Barta's bound for the XY model on a chain of three edge-sharing tetrahedra

For 8 spins 1/2, H = Σ (−SᵢˣSⱼˣ − SᵢʸSⱼʸ) over 16 bonds: 1–2, 1–3, 1–4, 2–3, 2–4, 3–4, 3–5, 3–6, 4–5, 4–6, 5–6, 5–7, 5–8, 6–7, 6–8, 7–8. Bound the lowest energy E with total Sᶻ = 0, and the step from E to the lowest energy with Sᶻ = 1.

Bounds are rounded outwards (lower ones down, upper ones up) unless marked “about”. Errors and the step's range come from the printed bounds.

Every exchange element is −1/2, though the graph has odd loops, so E ≥ min Hψ/ψ for any ψ > 0 on the 70 configurations with 4 spins down. If a counts antiparallel bonds, ψ = 1 has Hψ/ψ = −0.5a. As a is at most 12 and averages 16×2×4×4/(8×7) = 64/7, −6 ≤ E ≤ −4.571.

Take ψ = tᵃ with t = 1.07. Exchanging an antiparallel bond's spins adds −½t^(the change in a) to the diagonal energy. The worst configuration at each a:
a | configurations | down spins of the worst | Hψ/ψ
12 | 2 | {1,2,5,6} | −½(8t⁻² + 4t⁻⁴) ≥ −5.020
10 | 40 | {1,3,5,7} | −½(10) ≥ −5.000
8 | 26 | {3,4,5,6} | −½(8t²) ≥ −4.580
4 | 2 | {1,2,3,4} | −½(4t⁴) ≥ −2.622
So E ≥ −5.020.

For comparison, a star of d bonds with Sᶻ = m has its lowest level at −Δ/4 − ½√((d+1)²/4 + (Δ² − 1)m²) if |m| ≤ (d − 1)/2, where Δ = 0 is the zz coupling. Its polarized states, at Δd/4, lie higher. H is half the sum of the stars of 3 and 5 bonds around every site, with the minima −4/4 and −6/4, so E ≥ ½(−4×1 − 4×1.5) = −5.

The eigenvector certifies −4.73870 ≤ E ≤ −4.73869. Barta's and Rayleigh's bounds, each optimized, with parameters counted after symmetry and errors relative to that upper end:
  tᵃ (1 parameter): −5.001 (5.5%) and −4.704 (0.73%)
  a factor per bond (4 parameters): −4.781 (0.89%) and −4.73853 (0.0034%)
  + pairs at distance 2 (4 parameters): −4.781 (0.89%) and −4.73853 (0.0034%)
  + all pairs (4 parameters): −4.781 (0.89%) and −4.73853 (0.0034%)
Rayleigh's best t is about 1.164, and at its unrounded value Barta's bound is about −5.4.

With 3 spins down, such functions give [−4.4497, −4.44663]. So by them alone the step lies between −4.4497 + 4.73853 = 0.28883 and −4.44663 + 4.781 = 0.33437. That sector's eigenvector certifies [−4.44665, −4.44664], and the two eigenvectors narrow the difference to [0.29204, 0.29206].